Is Seidl's plan optimal for three particles with a Gaussian repulsion?

On a continuous line, the unit cells from x = 0 to 13 have constant densities ρ = A 0.2, B 0.3, C 0.4, D 0.6, E 0.4, F 0.3, G 0.2, H 0.15, J 0.15, K 0.1, L 0.1, M 0.05, P 0.05. Pairs at distance d repel with w = exp(−d²/25). V is the least mean repulsion of any plan, a joint distribution of the 3 positions with density ρ.

Bounds on V are rounded outwards (lower ones down, upper ones up), and percentages come from the printed numbers. Numbers after “at least” are rounded down, and those after “within” up, as is the constant κ.

With ∫xρ = 14 and ∫x²ρ = 90.200, the mean d² of a pair is at most (90.200 − 196/3) ≈ 24.87, which would need a fixed centre of mass. As w is falling and convex in d², V ≥ 1.109.

The running totals of ρ are 0.2, 0.5, 0.9, 1.5, 1.9, 2.2, 2.4, 2.55, 2.7, 2.8, 2.9, 2.95, 3. Seidl's plan puts particles where they reach t, t + 1 and t + 2, for t uniform in (0, 1), moving linearly through
t | positions | repulsion, at the unrounded positions
0 | 0, 3.17, 5.33 | 1.819
0.2 | 1, 3.5, 6 | 1.925
0.4 | 1.67, 3.83, 7 | 1.819
0.5 | 2, 4, 7.67 | 1.713
0.55 | 2.13, 4.13, 8 | 1.652
0.7 | 2.5, 4.5, 9 | 1.482
0.8 | 2.75, 4.75, 10 | 1.306
0.9 | 3, 5, 11 | 1.166
0.95 | 3.08, 5.17, 12 | 1.037
1 | 3.17, 5.33, 13 | 0.945
Integrating over t gives V ≤ 1.611416. The plan would be optimal if w were convex in d, but w is concave below d ≈ 3.54. The tangent at d = 5.61 stays under w down to 0, and using it on that stretch makes w convex and gives V ≥ 1.455114. The two differ because neighbours come within 2.00.

A plan on cell centres becomes a continuous one, with the same distances, when all particles slide together across their cells. This one gives V ≤ 1.594:
probability | cells | d | repulsion, rounded
0.1 | AEF | 4, 5, 1 | 0.527 + 0.368 + 0.961 = 1.856
0.1 | AFF | 5, 5, 0 | 0.368 + 0.368 + 1.000 = 1.736
0.1 | BDH | 2, 6, 4 | 0.852 + 0.237 + 0.527 = 1.616
0.2 | BEG | 3, 5, 2 | 0.698 + 0.368 + 0.852 = 1.918
0.05 | CDH | 1, 5, 4 | 0.961 + 0.368 + 0.527 = 1.856
0.15 | CDJ | 1, 6, 5 | 0.961 + 0.237 + 0.368 = 1.566
0.1 | CDK | 1, 7, 6 | 0.961 + 0.141 + 0.237 = 1.339
0.05 | CEM | 2, 9, 7 | 0.852 + 0.039 + 0.141 = 1.032
0.05 | CEP | 2, 10, 8 | 0.852 + 0.018 + 0.077 = 0.947
0.1 | DDL | 0, 7, 7 | 1.000 + 0.141 + 0.141 = 1.282

For a lower bound, take any plan and round each coordinate up or down at random, independently and without bias, to a mesh of spacing h. That adds a variance of h²/6 on average, so if w″ ≤ κ the repulsion rises by at most κh²/6 for each pair, or κh²/2 in all. Here w″ peaks at d² = 37.5, and κ = 0.0358 suffices. Whatever the plan, each cell's weight goes equally to its ends, giving node occupations m. So for any potential u on the nodes, the rounded plan costs at least the mesh bound, Σmu + min(repulsion − Σu), minimized over all their configurations. For h = 1, with an optimal u rounded:
x = 0, 1, 2, 3, 4, 5, 6, 7, 8, 9, 10, 11, 12, 13: m = 0.1, 0.25, 0.35, 0.5, 0.5, 0.35, 0.25, 0.175, 0.15, 0.125, 0.1, 0.075, 0.05, 0.025; u = 0.78, 1.07, 1.353, 1.525, 1.584, 1.533, 1.363, 1.089, 0.79, 0.535, 0.34, 0.18, 0.079, 0
Rounded down, Σmu is 3.6782 and the minimum is −2.1112, with particles at 3, 3 and 9.

Finer meshes, with upper bounds from sliding plans across cells of side h (the best of which stands for V in gap/V), give
h | nodes | mesh bound | κh²/2, rounded up | V ≥ | V ≤ | gap/V | time
1 | 14 | 1.567 | 0.018 | 1.549 | 1.594 | 2.9% | 0.02 s
1/2 | 27 | 1.5755 | 0.0045 | 1.5710 | 1.5820 | 0.70% | 0.02 s
1/4 | 53 | 1.57785 | 0.00112 | 1.57673 | 1.57943 | 0.17% | 0.05 s
1/8 | 105 | 1.57846 | 0.00028 | 1.57818 | 1.57887 | 0.044% | 0.2 s
1/16 | 209 | 1.578606 | 0.000070 | 1.578536 | 1.578709 | 0.011% | 1 s
1/32 | 417 | 1.578645 | 0.000018 | 1.578627 | 1.578672 | 0.0029% | 8 s

In the finest mesh plan, particles can coincide, and the centre of mass has variance 0.77, against 1.4 in Seidl's. A particle's mean distance to its nearest neighbour, by its cell, is (uncertified)
cell | A | B | C | D | E | F | G | H | J | K | L | M | P
Seidl's plan | 2.83 | 2.25 | 2.00 | 2.25 | 2.00 | 2.25 | 2.83 | 3.53 | 4.19 | 4.88 | 5.63 | 6.42 | 7.25
mesh plan | 4.50 | 2.54 | 1.42 | 1.07 | 1.66 | 0.56 | 2.29 | 3.85 | 4.98 | 6.25 | 6.45 | 7.08 | 7.73

The best of these bounds are 1.578627 ≤ V ≤ 1.578672, so Seidl's plan is too high by at least 2.0%. Changing the range in w = exp(−d²/s), and taking the better of the mesh h = 1/16 and the bounds from Seidl's plan:
s | V ≥ | V ≤ | Seidl's plan | which is
2.25 | 0.1461 | 0.1462 | 0.1462 | optimal, as the tangent at d = 1.69 leaves w unchanged at all its distances
9 | 0.86027 | 0.86060 | 0.86167 | too high by at least 0.12%
64 | 2.2033 | 2.2035 | 2.2536 | too high by at least 2.2%
225 | 2.7121 | 2.7122 | 2.7449 | too high by at least 1.2%